Weighted Anderson clusters for the spin-(½, 1) Heisenberg ladder with unequal legs

Each cell n ∈ ℤ has spins aₙ and bₙ of lengths ½ and 1 (ħ = 1), and

H = Σₙ [aₙ·aₙ₊₁ + 0.25 bₙ·bₙ₊₁ + 0.5 aₙ·bₙ].

Bound the ground-state energy per cell, e, by sharing each coupling among its copies in a finite cluster, equally and then optimally.

Gaps and percentage ranges come from the printed, rounded bounds, and the ranges are rounded outwards (lower ends down, upper ends up).

If the translates of K add up to H, then e is at least K's lowest level. All bounds are verified and rounded outwards. On the consecutive sites a₁, b₁, a₂, b₂ (written a₁…b₂), equal shares give

K = a₁·a₂ + (1/4) (b₁·b₂ + a₁·b₁ + a₂·b₂).

For total spin 0, with a₁ + b₁ of length ½ or 3/2, the matrix is [[−11/12, −5√2/12], [−5√2/12, −7/12]]. The sectors of K begin at −(3 + √6)/4 ≈ −1.3624 for total spin 0 (2 multiplets), −1.092 for 1 (4), −0.547 for 2 (3) and 0.75 for 3 (1). So e ≥ −1.363.

On a₁…a₃, equal shares give

K = (1/2) (a₁·a₂ + a₂·a₃) + (1/4) (b₁·b₂ + a₁·b₁ + a₂·b₂).

The sectors of K begin at −1.185 for total spin ½ (6 multiplets), −0.864 for 3/2 (7), −0.287 for 5/2 (4) and 0.75 for 7/2 (1). So e ≥ −1.185.

The lowest multiplet has ⟨a₁·a₂⟩ = −0.40 and ⟨a₂·a₃⟩ = −0.48; ⟨a₁·b₁⟩ = −0.73 and ⟨a₂·b₂⟩ = −0.53. To first order, moving part of a positive coupling to a copy with a higher mean raises the level. Optimizing and rounding gives

K = 0.5 a₁·a₂ + 0.5 a₂·a₃ + 0.25 b₁·b₂ + 0.1 a₁·b₁ + 0.4 a₂·b₂.

The sectors of K begin at −1.167 for total spin ½, −0.918 for 3/2, −0.423 for 5/2 and 0.75 for 7/2. So e ≥ −1.167.

Matrix-product states of bond dimension χ give e ≤ −0.923 (χ = 2), −1.000 (χ = 4), −1.013 (χ = 8), −1.017 (χ = 16) and −1.018 (χ = 32 to 48). For 9 of the 15 clusters tried, picked by their results, the table has the lower bound with equal shares, that level's total spin, and the bound with optimized shares. A gap is the distance to −1.018 as a fraction of |e| ≈ 1.018.

cluster | spins | states | equal shares | total spin | gap | optimized | gap | time
a₁…b₂ | 4 | 36 | −1.363 | 0 | 34% | −1.363 | 34% | 0.01 s
a₁…a₃ | 5 | 72 | −1.185 | ½ | 16% | −1.167 | 15% | 0.02 s
b₁…a₄ | 6 | 216 | −1.096 | 3/2 | 7.7% | −1.084 | 6.5% | 0.05 s
a₁…a₄ | 7 | 432 | −1.098 | 1 | 7.9% | −1.071 | 5.2% | 0.08 s
a₁…b₄ | 8 | 1296 | −1.115 | 0 | 9.5% | −1.068 | 4.9% | 0.3 s
a₁…a₅ | 9 | 2592 | −1.087 | ½ | 6.8% | −1.053 | 3.4% | 0.3 s
a₁…b₅ | 10 | 7776 | −1.081 | ½ | 6.2% | −1.046 | 2.8% | 0.8 s
b₁…a₆ | 10 | 7776 | −1.063 | 3/2 | 4.4% | −1.044 | 2.6% | 0.9 s
a₁…a₆ | 11 | 15552 | −1.066 | 1 | 4.7% | −1.040 | 2.2% | 2 s

So −1.040 ≤ e ≤ −1.018. The lower bound comes from the row a₁…a₆, whose shares are listed below. On a₁…a₅ optimizing gains 0.034. With the rest kept equal, reweighting aₙ·aₙ₊₁ alone recovers 25% of the unrounded gain; bₙ·bₙ₊₁ alone, 16%; aₙ·bₙ alone, 41% (separate gains need not add up).

On a₁…a₆, the rounded shares below, listed from left to right, prove e ≥ −1.040. At the optimum, some state of the lowest level gives all copies of a term one mean. The means are uncertified.

term | copies' means at equal shares | new shares | common mean at the optimum | trial state
aₙ·aₙ₊₁ | −0.43, −0.35, −0.39, −0.32, −0.53 | 0.09, 0.27, 0.33, 0.23, 0.08 | −0.378 | −0.362
bₙ·bₙ₊₁ | −1.46, −1.24, −1.24, −1.43 | 0.04, 0.08, 0.09, 0.04 | −1.316 | −1.277
aₙ·bₙ | −0.78, −0.63, −0.65, −0.65, −0.56 | 0, 0.11, 0.18, 0.15, 0.06 | −0.665 | −0.675

The classical energy is −0.75, so fluctuations deepen it by 35.7 to 38.7%. Linear spin-wave theory gives −1.0008, above [−1.040, −1.018].

With coupling J on aₙ·bₙ, the cluster a₁…a₃ has these rounded best shares. The upper bounds use χ ≤ 16.

J | equal-share bound | shares of aₙ·aₙ₊₁ | aₙ·bₙ | e ≥ | e ≤
0.25 | −1.053 | 0.5, 0.5 | 0, 0.25 | −1.045 | −0.869
0.75 | −1.361 | 0.5, 0.5 | 0.1, 0.65 | −1.339 | −1.201
1 | −1.562 | 0.5, 0.5 | 0.2, 0.8 | −1.541 | −1.408
1.5 | −2.004 | 0.4, 0.6 | 0.2, 1.3 | −1.985 | −1.857